Diffusion coefficient of an exclusion process with neighbour-dependent hopping

Each site of an infinite chain is empty (0) or holds a particle (1). Strings of adjacent sites change at these rates:
0100 ⇌ 0010: 2 both ways
0101 ⇌ 0011: 1 both ways
1100 ⇌ 1010: 4 both ways
In equilibrium the sites are independent, and 0, 1 have probabilities 1/2, 1/2. Particles are conserved, so there is no gap: if nothing else is conserved, hydrodynamics predicts that a wave of small wave number k relaxes at the rate Dk². Bound the Green–Kubo coefficient D.

Bounds are rounded outwards (lower ones down, upper ones up). Percentages come from the printed bounds, and the one after “at least” is rounded down.

The density is 1/2, and the particle number's variance per site is χ = 1/4. By the Varadhan–Spohn formula, Dχ is the infimum of ΣPc(d + δG)². The sum is over the forward moves, of probability P, rate c and particle displacement d, and δG is the change in any weighted count G of local patterns. G = 0 gives Dχ ≤ (1/16)(2) + (1/16) + (1/16)(4) = 7/16, so D ≤ 7/4.

Upper bounds. Let N count a pattern, with * for any site. Scaling one count optimally removes b²/A, where b = ΣPc·d·δG and A = ΣPc·δG². For G = N(11), the flux Pc splits by (d, δG) as (1, −1): 1/4, (1, 0): 1/8, (1, 1): 1/16. The best distinct gains from a pattern of up to 4 sites that contains no 0, alone or less its mirror image:
G | b | A | D ≤
N(11) | −3/16 | 5/16 | 1.300
N(1*1) | 3/16 | 17/32 | 1.486
N(111) | −3/32 | 5/32 | 1.525
N(11*1) | 3/64 | 1/8 | 1.680
N(1111) | −3/64 | 5/64 | 1.638
N(1*11) − N(11*1) | −3/32 | 35/128 | 1.622
Together, N(11) and N(1*11) − N(11*1) have A = [[40,12], [12,35]]/128 and b = (−3/16, −3/32). The weights −A⁻¹b = (87/157, 24/157) remove b·A⁻¹b, and give D ≤ 1.278.

Lower bounds. Take other reversible rates a, of either sign, on the same moves, such that forward minus backward rates in a window equal h(window less its last site) − h(window less its first). Then ΣPa·δG = 0 for every G, and Cauchy–Schwarz gives Dχ ≥ (ΣPad)²/Σ(Pa²/c).
With each rule padded to 4 sites, take a = 2 for 0100→0010, 1 for 0101→0011, 1 for 1100→1010. Then h = 2[*1*] − [*11] + [1*1] − [11*], where brackets test a pattern. So Dχ ≥ (1/4)²/(13/64), and D ≥ 16/13.
With each rule padded to 6 sites, take a = 7 for 001000→000100, 8 for 001001→000101, 8 for 101000→100100, 9 for 101001→100101, 4 for 001010→000110, 4 for 001011→000111, 5 for 101010→100110, 5 for 101011→100111, 4 for 011000→010100, 5 for 011001→010101, 4 for 111000→110100, 5 for 111001→110101. Then h = 7[**1**] + [**1*1] − 3[**11*] − [**111] − [*1**1] + 4[*1*1*] + [*1*11] − 3[*11**] − [*111*] − [1**1*] + [1*1**] + [11*1*] − [111**]. So Dχ ≥ (17/16)²/(463/128), and D ≥ 578/463.

Optimizing over all patterns, or all such rates, within a window:
sites | independent choices of a | D ≥ | D ≤ | seconds
2 | – | – | 1.300 | <0.01
3 | – | – | 1.300 | <0.01
4 | 1 | 1.230 | 1.2738 | <0.01
5 | – | – | 1.2725 | 0.01
6 | 2 | 1.2484 | 1.2715 | 0.03
7 | – | – | 1.27123 | 0.2
8 | 5 | 1.2687 | 1.27109 | 0.5
10 | 14 | 1.27024 | – | 0.9

So 1.27024 ≤ D ≤ 1.27109, a width of 0.067% of the upper bound. The uncorrelated estimate G = 0 is too high by at least 37%. With the same rates at other densities (a on 8 sites, G on 7):
density | bound from G = 0 | D ≥ | D ≤
1/10 | 2.070 | 1.902 | 1.904
1/4 | 2.063 | 1.704 | 1.708
3/4 | 1.063 | 0.7095 | 0.7101
9/10 | 0.4700 | 0.3046 | 0.3047